Torsional levels of 4-fluorothiophenol

Let φ be the C–C–S–H dihedral angle of 4-fluorothiophenol (SMILES Fc1ccc(S)cc1). In cm⁻¹, on 2π-periodic functions,

H = −F d²/dφ² + V, F = 9.67, V = 33 − 39 cos 2φ + 8 cos 4φ + 5 cos 6φ + cos 8φ.

V was fitted to MP2/def2-TZVP energies along a relaxed scan (rms error under 0.5 cm⁻¹ before rounding), and F to the inverse reduced moment of inertia; the rounded numbers define H. Let E₀ < E₁ < … be the levels whose states are even in φ and have period π. Bound the ground level E₀ and the spacings above it, and find what they prove about the shape of 4-fluorothiophenol. All claims are about this model, not about experiment.

Bounds, including derived ones, the tabulated min U and any figure marked "at least", are rounded outwards (lower ones down, upper ones up). Percentages come from the printed numbers.

Between 0° and 90°, V peaks at 0° (8.0) and 90° (76.0). The well at 22° has V = 0.88 and V″ = 294.53, so its harmonic quantum is √(2·9.67·294.53) = 75.47 and its harmonic ground level 38.62.

For any S(φ), Barta's inequality with exp S gives E₀ ≥ min U, where U = V − 9.67(S″ + S′²). A cosine series S makes U a polynomial in cos 2φ, whose minimum is checked by Sturm's theorem.

S = 0.4 cos 2φ gives U ≈ 29.9 − 23.5 cos 2φ + 11.1 cos 4φ + 5.0 cos 6φ + 1.0 cos 8φ, with the minimum 7.0 at 28°.

S = 0.769 cos 2φ − 0.115 cos 4φ gives a U with the minima 17.99 at 20° and 18.01 at 62°.

S = 0.7225 cos 2φ − 0.0926 cos 4φ − 0.0071 cos 6φ gives a U with the minima 18.491 at 17° and 18.518 at 52°.

cosines in S | best min U found | distance to the upper bound 19.361961, relative to the zero-point energy 18.5 | time
1 | 6.9 | 67% | 70 ms
2 | 17.9 | 7.9% | 100 ms
3 | 18.49 | 4.7% | 100 ms
4 | 19.22 | 0.77% | 200 ms
6 | 19.338 | 0.13% | 300 ms
8 | 19.3589 | 0.017% | 400 ms
12 | 19.361929 | 0.00017% | 900 ms

Excited levels need another argument. Keep cos mφ for even m ≤ M. Within the omitted waves H ≥ 9.67m², and only the first 4 of them couple back, so a finite matrix bounds every level from below. That floor passes E₁ only from m ≈ √(86.11/9.67) = 3.0. The upper ends are Ritz values, and the results after this table use M = 14. Rows that would repeat the one above are left out.

M | E₀ | E₁ | time
6 | [19.3616, 19.3688] | [86.109, 86.123] | 5 ms
8 | [19.361957, 19.362033] | [86.1098, 86.1109] | 5 ms
10 | [19.361960, 19.361962] | [86.109842, 86.109850] | 7 ms
12 | [19.361960, 19.361961] | [86.109842, 86.109843] | 8 ms

In this table Barta's bound with 4 cosines is passed at M = 6. The lowest harmonic level, 38.62, is too high by at least 19.

With E₁ in [86.109842, 86.109843], the spacing E₁ − E₀ is 66.747 to 66.748. The same truncation works in the other sectors, where the bounds are subtracted before rounding. Among sin mφ with even m, the lowest level is 44.379 to 44.380 above E₀. Among cos mφ with odd m, the lowest level is 1.3639 to 1.3640 above E₀. Among sin mφ with odd m, the lowest level is 34.018 to 34.019 above E₀. E₀ provably lies above the hump at 0°.

Gaps and ratios use the printed bounds unless stated. Intermediate decimals and uncertified values are each rounded from full precision.